Choosing moments to bound the energy of the anion of squaric acid in the Pariser–Parr–Pople model

The neutral parent is C₄H₂O₄, with the SMILES O=C1C(O)=C(O)C1=O. Its eight heavy atoms, numbered in that order, have one π orbital each, and the eight bonds are 1–2–3–4, 5–6, 7–8, 2–7, 3–5 and 5–7. The Hamiltonian is H = −t Σ hᵢⱼ + Σ εᵢnᵢ + U Σ nᵢ↑nᵢ↓ + Σ Vᵢⱼ(nᵢ − zᵢ)(nⱼ − zⱼ), where hᵢⱼ = Σσ (c†ᵢσ cⱼσ + h.c.) hops along a bond. Here t = 2.4 eV and U = 11.26 eV. The site energy εᵢ is −4 eV on oxygens 1 and 8, −12 eV on oxygens 4 and 6, and 0 elsewhere. The core charge zᵢ is 2 on atoms 4 and 6, and 1 elsewhere. The geometry is idealized as flat, with bonds of 1.4 Å, regular rings and radial bonds from the rings. The last sum has each pair of atoms once. At r Å apart, Vᵢⱼ is Ohno's form U/√(1 + (Ur/14.4)²) rounded to 0.01 eV, which at the shortest distances gives 7.59 eV at 1.40 Å, 6.11 eV at 1.98 Å and 4.99 eV at 2.59 Å.

E₀ is the lowest energy of this finite lattice model with 11 π electrons. Which of 12 families of constraints raise a lower bound on it most cheaply?

Bounds are rounded outwards (lower ones down, upper ones up). Unless stated otherwise, gaps and percentages come from the printed numbers.

The Hückel levels are −12.600, −12.400, −6.208, −4.877, −2.838, 0.796, 0.847 and 5.281 eV, so 11 free electrons leave an open shell, with one in the orbital at 0.796 eV, at a total of −77.05 eV. With the interaction, the best determinant found gives E₀ ≤ −40.0806 eV, and a Lanczos vector of spin 1/2 over 1568 determinants gives E₀ ≤ −40.4703 eV. Their difference, 0.3897 eV, serves as the correlation energy.

A ground state chosen with total Sᶻ = ½ makes the matrix ⟨A†B⟩ positive semidefinite for A, B in any list of operators, and has ⟨A†(Σnᵢ − 11)⟩ = ⟨A†(Sᶻ − ½)⟩ = 0, so the least ⟨H⟩ under these conditions is a lower bound. The first list has 1, cᵢσ, nᵢ, nᵢ↑nᵢ↓, cᵢ↑cᵢ↓, the spins Sᵢ and their adjoints. Averaging over the symmetry (1↔8, 2↔7, 3↔5, 4↔6) leaves 208 unknown moments, and the bound is −43.9207 eV. No state has the optimal moments found. They make atom 3 empty, single and double with probabilities p₀ = 0.000, p₁ = 0.875 and p₂ = 0.125, for which Cauchy–Schwarz limits √(⟨h₂₃⟩² + ⟨h₃₄⟩² + ⟨h₃₅⟩²) to √(8p₁)(√p₀ + √p₂) = 0.94, yet they have √(1.230² + 0.573² + 0.739²) = 1.55.

At atom 2 the equations of motion are
  [c₂↑, H] = −2.4c₁↑ − 2.4c₃↑ − 2.4c₇↑ + 11.26n₂↓c₂↑ + φc₂↑,
  [n₂↓c₂↑, H] = 11.26n₂↓c₂↑ + φn₂↓c₂↑ − 2.4(n₂↓c₁↑ − S⁻₂c₁↓ + c†₁↓c₂↑c₂↓) − 2.4(n₂↓c₃↑ − S⁻₂c₃↓ + c†₃↓c₂↑c₂↓) − 2.4(n₂↓c₇↑ − S⁻₂c₇↓ + c†₇↓c₂↑c₂↓),
where φ = 7.59(n₁ − 1) + 7.59(n₃ − 1) + 7.59(n₇ − 1) + 6.11(n₅ − 1) + … is the potential of the other atoms.
They suggest some of these 12 candidates, each taken together with adjoints, spin-rotated images and i ↔ j:
- Hubbard operators: nᵢ↓cᵢ↑ on the 8 atoms
- bond hops: c†ᵢσ cⱼσ′ on the 8 bonds
- bond pairs: cᵢσ cⱼσ′ on the 8 bonds
- spin-dressed electrons: Sᶻᵢcⱼ↑ + S⁻ᵢcⱼ↓ on the 8 bonds
- charge-dressed electrons: nᵢcⱼ↑ on the 8 bonds
- pair-dressed holes: c†ⱼ↓cᵢ↑cᵢ↓ on the 8 bonds
- exchange operators: Sᵢ·Sⱼ on the 8 bonds
- assisted hops: Σσ (nᵢ,−σ − ½)c†ᵢσ cⱼσ on the 8 bonds
- distant spin dressings: Sᶻᵢcₖ↑ + S⁻ᵢcₖ↓ on the 10 pairs i, k two bonds apart
- distant pairs: cᵢσ cₖσ′ on the 10 pairs i, k two bonds apart
- two-site density matrices: ρ ⪰ 0 on the 8 bonds
- three-site density matrices: ρ ⪰ 0 on the 12 connected triples

Each round tries every candidate left. The table gives the share of the remaining gap that it closes, and in brackets the moments that it adds. Of those that close at least 2% and a third of the round's largest share, the best per added moment is kept. A row ends when its family is kept. We stop after six rounds. Figures for sets whose bounds aren't printed use unrounded values.

candidate | round 1 | round 2 | round 3 | round 4 | round 5 | round 6
Hubbard operators | 19% (88) | 25% (62)
bond hops | 57% (360) | 46% (344) | 42% (344) | 42% (308)
bond pairs | 27% (155) | 6% (139) | 1% (139) | 0.3% (127) | 7% (94) | 0.5% (94)
spin-dressed electrons | 0.3% (246) | 15% (220) | 13% (316) | 17% (466) | 39% (412)
charge-dressed electrons | 21% (226) | 18% (200) | 39% (296)
pair-dressed holes | 10% (206) | 15% (190) | 4% (286) | 9% (422) | 10% (410) | 10% (548)
exchange operators | 0.2% (88) | 0% (88) | 0% (88) | 0% (88) | 0.3% (146) | 1% (110)
assisted hops | 21% (305) | 21% (279) | 20% (274) | 21% (250) | 15% (390) | 9% (366)
distant spin dressings | 1% (336) | 0.5% (336) | 3% (414) | 9% (652) | 21% (608) | 22% (792)
distant pairs | 0% (225) | 0% (225) | 0% (205) | 0.2% (205) | 1% (148) | 1% (148)
two-site density matrices | 28% (26)
three-site density matrices | 46% (1046) | 26% (1020) | 24% (990) | 12% (858) | 26% (750) | 17% (630)

round | added | moments | largest block | seconds for the kept set | E₀ ≥ | gap/correlation energy
1 | two-site density matrices | 234 | 12 | 0.2 | −42.9692 | 641%
2 | Hubbard operators | 296 | 12 | 0.2 | −42.3508 | 483%
3 | charge-dressed electrons | 592 | 16 | 0.8 | −41.6165 | 294%
4 | bond hops | 900 | 28 | 1.6 | −41.1377 | 171%
5 | spin-dressed electrons | 1312 | 28 | 3.9 | −40.8805 | 105%
6 | distant spin dressings | 2104 | 34 | 15 | −40.7900 | 82%

The spin-dressed electrons work together with the two-site density matrices: they raise the bound by 0.011 eV in round 1, but by 0.377 eV in round 2. Once the two-site density matrices are in, the gain from bond pairs falls from 0.938 eV to 0.156 eV. Leaving one family out of the final set multiplies its gap by 1.03 (two-site density matrices), 1.86 (Hubbard operators), 2.4 (charge-dressed electrons), 2.7 (bond hops), 1.66 (spin-dressed electrons) and 1.28 (distant spin dressings).

Here are some uncertified moments of the optima found, beside the symmetry-averaged trial state's. Spin correlations are left out where the energy needn't fix them yet.

moment | round 1 | round 2 | round 6 | trial state
⟨n₁⟩ | 1.636 | 1.653 | 1.667 | 1.680
⟨n₂⟩ | 0.856 | 0.831 | 0.776 | 0.737
⟨n₃⟩ | 1.117 | 1.131 | 1.156 | 1.167
⟨n₄⟩ | 1.890 | 1.885 | 1.902 | 1.916
⟨n₁↑n₁↓⟩ | 0.640 | 0.659 | 0.676 | 0.691
⟨n₂↑n₂↓⟩ | 0.085 | 0.144 | 0.123 | 0.113
⟨n₃↑n₃↓⟩ | 0.146 | 0.246 | 0.266 | 0.281
⟨n₄↑n₄↓⟩ | 0.890 | 0.885 | 0.902 | 0.916
⟨h₁₂⟩ | 1.169 | 1.177 | 1.180 | 1.199
⟨h₂₃⟩ | 1.053 | 1.115 | 1.050 | 1.157
⟨h₂₇⟩ | 0.658 | 0.565 | 0.541 | 0.415
⟨h₃₄⟩ | 0.604 | 0.607 | 0.556 | 0.517
⟨h₃₅⟩ | 0.914 | 0.777 | 0.769 | 0.686
⟨S₁·S₂⟩ | – | – | −0.142 | −0.149
⟨S₂·S₃⟩ | – | – | −0.144 | −0.155
⟨S₂·S₇⟩ | – | – | −0.037 | −0.016
⟨S₃·S₄⟩ | – | – | −0.015 | −0.015

The mean occupations per one-electron orbital, each rounded on its own, are:

level | round 1 | round 2 | round 6 | trial state
−12.600 | 1.980 | 1.971 | 1.980 | 1.985
−12.400 | 1.958 | 1.962 | 1.967 | 1.976
−6.208 | 1.983 | 1.988 | 1.986 | 1.991
−4.877 | 1.983 | 1.986 | 1.984 | 1.987
−2.838 | 1.959 | 1.924 | 1.888 | 1.923
0.796 | 0.797 | 0.912 | 0.879 | 0.980
0.847 | 0.323 | 0.234 | 0.259 | 0.099
5.281 | 0.015 | 0.024 | 0.057 | 0.060

With the multipliers checked in interval arithmetic, the families kept give −40.7900 ≤ E₀ ≤ −40.4703 eV.